The saturation field of a Heisenberg magnet on an infinite decorated chain of three sites per cell

Site i has spin sᵢ and spin vector Sᵢ (ħ = 1). H is the sum of h over all shifts of the site numbers by multiples of 3. When −BΣᵢ Sᵢᶻ is added, the fully polarized state is a ground state exactly when B ≥ B*. Enclose B* for
  (a) h = S₁·S₂ + S₁·S₃ + S₂·S₃ + S₂·S₆ + S₃·S₅, with all spins 1
  (b) h = S₁·S₂ + S₁·S₃ + S₂·S₃ + 4S₂·S₆ + 4S₃·S₅, with spin 5/2 on site 1; 1/2 on sites 2 and 3
  (c) h = S₁·S₂ + S₁·S₃ + 2S₂·S₃ + 3S₂·S₆ + 3S₃·S₅, with all spins 1/2
  (d) h = S₁·S₂ + S₁·S₃ + 3S₂·S₃ + 2S₂·S₆ + 2S₃·S₅, with all spins 3/2

(a) Put nᵢ = sᵢ − Sᵢᶻ ≥ 0 and let J be the couplings. Counted from the polarized state, the energy is Σ Jnᵢnⱼ + Σ (B − Σⱼ Jsⱼ)nᵢ plus the transverse exchange. With |A|² = A†A, that exchange is the cross part of W/2, where
  W = |S₂⁺ + S₆⁺|² + |S₃⁺ + S₅⁺|² + |S₁⁺ + S₂⁺ + S₃⁺|² + translates.
The rest of W is Σ κᵢSᵢ⁻Sᵢ⁺, and Sᵢ⁻Sᵢ⁺ = nᵢ(2sᵢ + 1 − nᵢ) ≤ 2sᵢnᵢ. Both W and Σ Jnᵢnⱼ are nonnegative and can be dropped. So no number of flips lowers the energy once B ≥ Σⱼ Jsⱼ + κᵢsᵢ at every site:
site | Σⱼ Jsⱼ | κᵢ | field
1 | 2 | 1 | 3
2 | 4 | 1 + 1 + 1 = 3 | 7
3 | 4 | 1 + 1 + 1 = 3 | 7
So B* ≤ 7.

One magnon, made by Σ uᵢSᵢ⁻, lowers the energy if B < Σ Jsᵢsⱼ(uᵢ − uⱼ)²/Σ sᵢuᵢ². With u = (0, 1, −1) in every cell,
  B* ≥ [2·1² + 3·2²]/[2·1²] = 7. The bounds meet, so B* = 7.

(b) Now
  W = 4|S₂⁺ + S₆⁺|² + 4|S₃⁺ + S₅⁺|² + |S₁⁺ + S₂⁺ + S₃⁺|² + translates.
It is enough that B reach these fields:
site | Σⱼ Jsⱼ | κᵢ | field
1 | 1 | 1 | 7/2
2 | 7 | 4 + 4 + 1 = 9 | 23/2
3 | 7 | 4 + 4 + 1 = 9 | 23/2
So B* ≤ 23/2.

With u = (0, 1, −1) in every cell,
  B* ≥ [(5/2)·1² + (9/4)·2²]/[1²] = 23/2 = 11.5. The bounds meet, so B* = 23/2 = 11.5.

(c) Now
  W = |S₂⁺ + S₃⁺|² + 3|S₂⁺ + S₆⁺|² + 3|S₃⁺ + S₅⁺|² + |S₁⁺ + S₂⁺ + S₃⁺|² + translates.
It is enough that B reach these fields:
site | Σⱼ Jsⱼ | κᵢ | field
1 | 1 | 1 | 3/2
2 | 9/2 | 1 + 3 + 3 + 1 = 8 | 17/2
3 | 9/2 | 1 + 3 + 3 + 1 = 8 | 17/2
So B* ≤ 17/2.

With u = (0, 1, −1) in every cell,
  B* ≥ [(1/2)·1² + 2·2²]/[1²] = 17/2 = 8.5. The bounds meet, so B* = 17/2 = 8.5.

(d) Now
  W = 2|S₂⁺ + S₃⁺|² + 2|S₂⁺ + S₆⁺|² + 2|S₃⁺ + S₅⁺|² + |S₁⁺ + S₂⁺ + S₃⁺|² + translates.
It is enough that B reach these fields:
site | Σⱼ Jsⱼ | κᵢ | field
1 | 3 | 1 | 9/2
2 | 12 | 2 + 2 + 2 + 1 = 7 | 45/2
3 | 12 | 2 + 2 + 2 + 1 = 7 | 45/2
So B* ≤ 45/2.

With u = (0, 1, −1) in every cell,
  B* ≥ [(9/2)·1² + (63/4)·2²]/[3·1²] = 45/2 = 22.5. The bounds meet, so B* = 45/2 = 22.5.